Six spin-½ electrons on Haldane's sphere at 2l = 5 with V₀ and V₁ repulsion, total spin 0

N = 6 spin-½ electrons share the 6 orbitals of one Landau level on a sphere, a finite shell with l = 5/2. That is the value 2l = N − 1 of the ferromagnetic ν = 1 state. With n_m the number of pairs of angular momentum 2l − m (spin triplets for odd m, singlets otherwise), and Haldane's pseudopotentials V_m as coefficients,
H = n₀ + 0.1 n₁.
Bound the lowest energy E with total spin S = 0.

After allowing for any numerical error, bounds are rounded outwards (lower ones down, upper ones up), and the certificate's constant down. Gaps come from the printed numbers, and the shares of the excess are rounded to sum to 100%.

The 6 numbers n_m ≥ 0 sum to 15, of which S(S + 1)/2 + 3N(N − 2)/8 = 9 are triplets. Spread evenly over the pair states they give 3.683, the mean energy of all 175 states with S = S_z = 0. The best S = 0 vector in 48 occupation states (40 ms) gives E ≤ 1.930. Gaps to the upper bound are given as shares of the 1.753 gained below that mean.

Minimizing ⟨H⟩ over mean n_m, under conditions that every state obeys, bounds E from below. The rank-k density multipole has the square G_k = 6 + 2 Σ R_k(m) n_m ≥ 0, where the 6j symbol in R_k(m) = 6(−1)^m{5/2 5/2 5−m; 5/2 5/2 k} makes it a polynomial in x = (5 − m)(6 − m)/17.5 − 1: R₁ = x, R₂ = (105 x² + 6 x − 35)/64. The spin density gives G′_k = 18 + 2 (Σ_triplet − 3 Σ_singlet) R_k n_m ≥ 0.
With G₁ alone, the minimum 0.600 has n₁ = 6, n₂ = 6 and n₃ = 3, where R₁ ≈ 0.143, −0.314, −0.657 and G₁ = 0.
With G₁ and G₂ alone, the minimum 0.820 has n₁ = 8.2, n₂ = 3.4, n₄ = 2.6 and n₅ = 0.8, where R₂ ≈ −0.500, −0.414, 0.657, 1.000 and G₁ = G₂ = 0.
With G₁, …, G₃ alone, the minimum 0.959 has n₀ = 1/6, n₁ = 111/14, n₂ = 17/6, n₃ = 15/14 and n₄ = 3, where R₃ ≈ 0.119, −0.452, 0.376, 0.414, −0.314 and G₁ = G₂ = G₃ = 0.
Each row gives the bound, and the multipole that its minimum violates most (relative to its constant term), both from unrounded n_m.
conditions | E ≥ | gap | worst multipole | time
G_k, k ≤ 1 | 0.600 | 76% | G₂ = −4.4 | <1 ms
G_k, k ≤ 2 | 0.820 | 63% | G₃ = −2.1 | <1 ms
G_k, k ≤ 3 | 0.959 | 55% | all ≥ 0 | <1 ms
all G_k, G′_k | 0.959 | 55% | all ≥ 0 | 1 ms

A rounded certificate for the full linear program subtracts
0.3326 G₁ + 0.2338 G₂ + 0.0875 G₃ − 0.019 (triplets − 9)
from H, leaving the constant −4.09440 and pair energies ≥ 0.33687. So E ≥ 15·0.33687 − 4.09440 ≥ 0.958. The best trial state's excess of 0.972 over that sits, by unrounded values, in G₁ (47%), G₃ (26%) and G₂ (26%), with the other 1% in smaller terms. The unrounded certificate, which isn't printed, proves the stronger 0.959.

For cubic O, O†O + OO† has no three-body part, so it constrains the n_m too. Its positivity for O = a†a†a† (T1: 10 blocks up to 2×2, 20 ms) gives 1.527 (gap 23%). Adding O = a†a†a (T2: 15 blocks up to 6×6, 40 ms) gives 1.572 (gap 20%). In all, 1.572 ≤ E ≤ 1.930, with the lower bound from the run with T2, whose own certificate isn't printed.

The mean n_m at each optimum, and the structure factor from all the unrounded n_m (uncertified):
m | x | spread evenly | linear program | + T1, T2 | best trial
0 | 0.71 | 3.14 | 0.17 | 0.89 | 1.27
1 | 0.14 | 5.40 | 7.93 | 6.81 | 6.56
2 | −0.31 | 2.00 | 2.83 | 2.89 | 2.99
3 | −0.66 | 3.00 | 1.07 | 2.02 | 2.22
4 | −0.89 | 0.86 | 3.00 | 2.21 | 1.74
5 | −1.00 | 0.60 | 0 | 0.17 | 0.22
G_k/6 for k = 1, …, 5, linear program: 0, 0, 0, 0.67, 1.64.
+ T1, T2: 0.08, 0.18, 0.36, 0.68, 1.29.
Best trial: 0.23, 0.18, 0.49, 0.72, 1.14.

The same conditions, spin by spin:
S | E ≥ | E ≤
0 | 1.572 | 1.930
1 | 1.460 | 1.638
2 | 1.236 | 1.296
3 | 0.899 | 0.901
So the ground state has S = 3.